The ³R terms of i⁶ with a reversed quadrupole force: a test of Hund's first rule by pair counting

Six electrons occupy the 26 states of one l = 6 shell, without spin–orbit coupling. With n_λ the number of pairs of orbital angular momentum λ,
H = 100 n₀ − 60 n₁ − 38 n₂ − 68 n₃ − 30 n₄ − 29 n₅ + 14 n₆ + 19 n₇ + 50 n₈ + 34 n₉ + 39 n₁₀ − 26 n₁₁ − 34 n₁₂,
scaled and rounded from Coulomb repulsion on a sphere's surface, with the monopole part dropped and the quadrupole part reversed. Bound E, the lowest of the 105 ³R terms, and compare it with the term that Hund's rules pick.

Bounds are rounded outwards (lower ones down, upper ones up), the certificate's collected terms down, and the distance to Hund's term down. Gaps and percentages come from the printed numbers.

Hund's term ⁷(L = 21) occurs once and contains the determinant with m = 6, 5, 4, 3, 2, 1 up. That has n₃ ≈ 0.343, n₅ ≈ 1.11, n₇ ≈ 2.36, n₉ ≈ 4.21 and n₁₁ ≈ 6.98, so, from the unrounded numbers, E(⁷(L = 21)) ≈ −49.21.

Minimizing ⟨H⟩ over mean n_λ ≥ 0, under conditions that every state obeys, bounds E from below. Of the 15 pairs, spin 1 makes Y = n₁ + n₃ + n₅ + n₇ + n₉ + n₁₁ = S(S + 1)/2 + 3·6·4/8 = 10 triplets. L = 13 fixes X = 2 n₁ + 6 n₂ + 12 n₃ + 20 n₄ + 30 n₅ + 42 n₆ + 56 n₇ + 72 n₈ + 90 n₉ + 110 n₁₀ + 132 n₁₁ + 156 n₁₂ at 182 + 6·4·42 = 1190. So E ≥ −748.5, at n₃ = 91/12, n₁₁ = 29/12 and n₁₂ = 5. The squares of the charge and spin multipoles of rank k ≤ 12 can't be negative: G_k = 6 + 2 Σ R_k n_λ ≥ 0 and G′_k = 18 + 2 (Σ_(λ odd) − 3 Σ_(λ even)) R_k n_λ ≥ 0, with the 6j symbol R_k = 13(−1)^λ{6 6 λ; 6 6 k}. With v particles unpaired (the seniority), the quasi-spin Casimir gives n₀ = (6 − v)(22 − v)/52. The levels divide into 9 with v = 4 and 96 with v = 6, so n₀ ≤ 9/13.

Each step imposes the violated condition that raises the bound most. Bounds come from the unrounded minima.
1. G′₁ = 18 + (126 n₀ − 41 n₁ + 117 n₂ − 36 n₃ + 96 n₄ − 27 n₅ + 63 n₆ − 14 n₇ + 18 n₈ + 3 n₉ − 39 n₁₀ + 24 n₁₁ − 108 n₁₂)/21 is −18.0 there. Imposing G′₁ ≥ 0 gives E ≥ −687.6, at n₂ ≈ 1.26, n₃ = 481/80, n₁₁ = 319/80 and n₁₂ ≈ 3.74. In its place, G₆ (which was −1.5) would give −739.5.
2. G₆ = 6 + (14212 n₀ + 7106 n₁ − 1938 n₂ − 6460 n₃ − 3800 n₄ + 2451 n₅ + 5253 n₆ + 1086 n₇ − 4710 n₈ − 2365 n₉ + 5797 n₁₀ − 2904 n₁₁ + 484 n₁₂)/7106 is −1.18 there. Imposing G₆ ≥ 0 gives E ≥ −680.6, at n₁ ≈ 0.607, n₂ ≈ 1.26, n₃ ≈ 5.36, n₁₁ ≈ 4.04 and n₁₂ ≈ 3.74.
Now all 24 hold. For a certificate, subtract the conditions with rounded multipliers, collect terms, and give all 15 pairs the lowest coefficient:
H ≥ H − 3.278 G′₁ − 5.895 G₆ + 3.854 (Y − 10) − 0.2474 (X − 1190)
≥ 161.492 + 68.542 n₀ − 56.136 n₁ − 56.140 n₂ − 56.137 n₃ − 46.781 n₄ − 30.387 n₅ − 10.583 n₆ + 10.284 n₇ + 33.284 n₈ + 17.081 n₉ + 13.064 n₁₀ − 56.140 n₁₁ − 56.138 n₁₂
≥ 161.492 − 15·56.140 ≥ −680.7. The unrounded certificate, which isn't printed, proves the stronger −680.6.

The best ³R vector in 823 determinants, with n_λ ≈ 0.04, 0.84, 0.65, 2.23, 0.59, 1.49, 0.47, 1.18, 0.22, 0.28, 0.51, 3.98, 2.51, gives E ≤ −403.3. Its excess of 277.4 over −680.7 comes from the certificate's terms (multiplier times value in the unrounded state), led by 66.424·1.18 for n₇ (28%), 25.753·1.49 for n₅ (14%), 69.204·0.509 for n₁₀ (13%), 3.278·8.74 for G′₁ (10%) and 5.895·4.15 for G₆ (9%). The linear program (6 ms) leaves a gap of 78% of 354.0, that vector's distance to ⁷(L = 21). For O cubic in the fermion operators, O†O + OO† ≥ 0 has no three-body part. These T1 and T2 conditions (0.2 s) raise the bound to −615.5 (gap 60%).
So −566.3 ≤ E − E(⁷(L = 21)) ≤ −354.0, with the lower bound from the run with T1 and T2, whose own certificate isn't printed. The trial state proves that ⁷(L = 21) isn't the ground term.

Lower and upper bounds on the lowest term of each of these types, measured from ⁷(L = 21):
term | how many | linear program | + T1, T2 | at most
³M | 131 | −653.9 | −597.3 | −420.0
³N | 118 | −649.2 | −590.8 | −392.6
³O | 122 | −643.8 | −583.5 | −402.9
³Q | 106 | −637.9 | −575.3 | −382.7
³R | 105 | −631.4 | −566.3 | −354.0
³T | 87 | −624.5 | −556.3 | −319.7
³U | 83 | −617.1 | −545.3 | −282.6
³V | 66 | −609.2 | −533.1 | −251.6
³W | 61 | −600.8 | −519.0 | −217.4